The order of the low levels of He₄H⁷⁺ (twisted bow tie, R = 1.25 bohr)

Two electrons move in the continuum around fixed nuclei: the equilateral triangles H–He(1)–He(2) and H–He(3)–He(4), of side R, point in opposite directions from H, in perpendicular planes, where R = 1.25. In atomic units Ĥ = h₁ + h₂ + 1/r₁₂, with h = −∇²/2 − 1/r_H − 2/r_He(1) − 2/r_He(2) − 2/r_He(3) − 2/r_He(4). Energies omit the nuclear repulsion, 4·2/1.25 + 2·4/1.25 + 4·4/2.3385 ≈ 19.642. The point group is D2d, with H at (0, 0, 0) and He(1) at (0.44, −0.44, 1.08) and the others placed by symmetry. Levels are numbered 1¹A₁, 2¹A₁, … in each sector. How much of their order can be proved?

Bounds are rounded outwards (lower ones down, upper ones up). Gaps come from the printed numbers.

The states of h below −2.36 are counted by the eigenvalues above 1 of its Birman–Schwinger kernel. Expanding that in 1425 Sturmians, with a bound on the rest, shows that eigenvalue number 20 is at most 0.974, so there are only 19: 5×a₁ + 4×b₂ + 4×e + b₁ + a₂. Gaussian orbitals |i⟩ approximate those, and 2×e + 2×a₁ + 2×b₂ + b₁ more allow for correlation. Bounds on their residuals prove h ≥ Σ eᵢ|i⟩⟨i| − 2.36(1 − P), where P projects on all 28. These are the main ones used below, with their radius about the centre of charge, their mean inverse distance from each kind of centre (which shows where they sit) and their e:

orbital | √⟨r²⟩ | ⟨1/r_H⟩ | ⟨1/r_He(1)⟩ | e
1a₁ | 1.11 | 1.26 | 0.93 | −7.003
1b₂ | 1.31 | 0.87 | 1.01 | −6.445
1e | 1.40 | 0.81 | 0.96 | −5.276
2a₁ | 1.33 | 1.35 | 0.84 | −4.744
2e | 1.6 | 0.78 | 0.69 | −3.989
3a₁ | 1.9 | 0.71 | 0.56 | −3.488
2b₂ | 2.1 | 0.60 | 0.58 | −3.214

Without repulsion a configuration has its bare energy, the sum of its e. A state with an electron outside P is only known to lie above −7.003 − 2.36 = −9.363, a ceiling on every bound from these orbitals. Bazley's projection restores part of the repulsion: by Cauchy–Schwarz, 1/r₁₂ is at least the operator that is (Q r₁₂ Q)⁻¹ on a set Q of configurations and 0 elsewhere, so that replacement lowers every level. Here Q holds all 784 products, and the true Ĥ in the same space gives upper bounds (12 s). Each gap is relative to the level's distance below the one-electron ion at −7.000.

level | leading configuration (uncertified) | its bare energy | lower | upper | gap
1¹A₁ | (1a₁)² 92% | −7.003 − 7.003 = −14.006 | −13.222 | −13.189 | 0.53%
1³B₂ | 1a₁ 1b₂ over 99% | −7.003 − 6.445 = −13.448 | −12.914 | −12.901 | 0.22%
1¹B₂ | 1a₁ 1b₂ 97% | −7.003 − 6.445 = −13.448 | −12.446 | −12.359 | 1.6%
2¹A₁ | (1b₂)² 89% | −6.445 − 6.445 = −12.890 | −12.099 | −12.027 | 1.4%
1³E | 1a₁ 1e 95% | −7.003 − 5.276 = −12.279 | −11.686 | −11.663 | 0.49%
1¹E | 1a₁ 1e 78% | −7.003 − 5.276 = −12.279 | −11.602 | −11.568 | 0.74%
2³E | 1b₂ 1e 95% | −6.445 − 5.276 = −11.721 | −11.114 | −11.083 | 0.76%
1³A₁ | 1a₁ 2a₁ 99% | −7.003 − 4.744 = −11.747 | −11.092 | −11.059 | 0.81%
3¹A₁ | 1a₁ 2a₁ 93% | −7.003 − 4.744 = −11.747 | −10.879 | −10.771 | 2.9%
2¹E | 1b₂ 1e 68% | −6.445 − 5.276 = −11.721 | −10.837 | −10.722 | 3.1%
2³B₂ | 1b₂ 2a₁ 98% | −6.445 − 4.744 = −11.189 | −10.575 | −10.543 | 0.90%
2¹B₂ | 1b₂ 2a₁ 91% | −6.445 − 4.744 = −11.189 | −10.421 | −10.355 | 2.0%
3³E | 1a₁ 2e 97% | −7.003 − 3.989 = −10.992 | −10.395 | −10.371 | 0.71%
3¹E | 1a₁ 2e 84% | −7.003 − 3.989 = −10.992 | −10.317 | −10.258 | 1.8%
1³A₂ | (1e)² 99% | −5.276 − 5.276 = −10.552 | −10.089 | −10.070 | 0.62%
1¹B₁ | (1e)² 98% | −5.276 − 5.276 = −10.552 | −10.089 | −10.069 | 0.65%
2³A₁ | 1a₁ 3a₁ 98% | −7.003 − 3.488 = −10.491 | −9.975 | −9.955 | 0.68%
4¹A₁ | 1a₁ 3a₁ 94% | −7.003 − 3.488 = −10.491 | −9.944 | −9.902 | 1.4%
4³E | 1b₂ 2e 96% | −6.445 − 3.989 = −10.434 | −9.859 | −9.834 | 0.88%
4¹E | 1b₂ 2e 87% | −6.445 − 3.989 = −10.434 | −9.792 | −9.747 | 1.6%
3¹B₂ | 1a₁ 2b₂ 36% | −7.003 − 3.214 = −10.217 | −9.757 | −9.700 | 2.1%
3³B₂ | 1a₁ 2b₂ 91% | −7.003 − 3.214 = −10.217 | −9.725 | −9.700 | 0.93%

The same calculation puts every other level at −9.696 or above, so exactly 8·1 + 4·2 + 6·3 + 4·6 = 58 states lie lower, counting each level's spin and spatial degeneracy. The proved order is 1¹A₁ < 1³B₂ < 1¹B₂ < 2¹A₁ < 1³E < 1¹E < {2³E, 1³A₁} < {3¹A₁, 2¹E} < 2³B₂ < {2¹B₂, 3³E} < 3¹E < {1³A₂, 1¹B₁} < 2³A₁ < 4¹A₁ < 4³E < {4¹E, 3¹B₂, 3³B₂}, with chains of overlapping enclosures in braces. Within braces, 4¹E lies below 3³B₂. Repulsion puts 2³E below 3¹A₁, although 1b₂ 1e starts 0.026 above 1a₁ 2a₁.

Separate Temple–Lehmann bounds with correlated Gaussians narrow 1¹A₁ to [−13.192997, −13.192812], 1³B₂ to [−12.9021784, −12.9021376] and 1¹B₂ to [−12.371101, −12.370929].

Where one configuration makes up at least half of both a triplet and a singlet of the same symmetry, the best of these enclosures test Hund's rule. The means are those of the pure configuration in each spin:

configuration | levels | ⟨r₁₂⟩ | ⟨1/r₁₂⟩ | singlet − triplet | lower level
1a₁ 1b₂ | 1³B₂, 1¹B₂ | 2.02, 1.12 | 0.551, 1.16 | [0.5310366, 0.5312494] | triplet
1a₁ 1e | 1³E, 1¹E | 1.78, 1.51 | 0.645, 0.926 | [0.061, 0.118] | triplet
1b₂ 1e | 2³E, 2¹E | 1.87, 1.65 | 0.620, 0.935 | [0.246, 0.392] | triplet
1a₁ 2a₁ | 1³A₁, 3¹A₁ | 1.64, 1.49 | 0.699, 1.01 | [0.180, 0.321] | triplet
1b₂ 2a₁ | 2³B₂, 2¹B₂ | 1.94, 1.45 | 0.649, 0.921 | [0.122, 0.220] | triplet
1a₁ 2e | 3³E, 3¹E | 1.82, 1.72 | 0.640, 0.764 | [0.054, 0.137] | triplet
1a₁ 3a₁ | 2³A₁, 4¹A₁ | 2.08, 2.04 | 0.552, 0.634 | [0.011, 0.073] | triplet
1b₂ 2e | 4³E, 4¹E | 1.95, 1.82 | 0.609, 0.727 | [0.042, 0.112] | triplet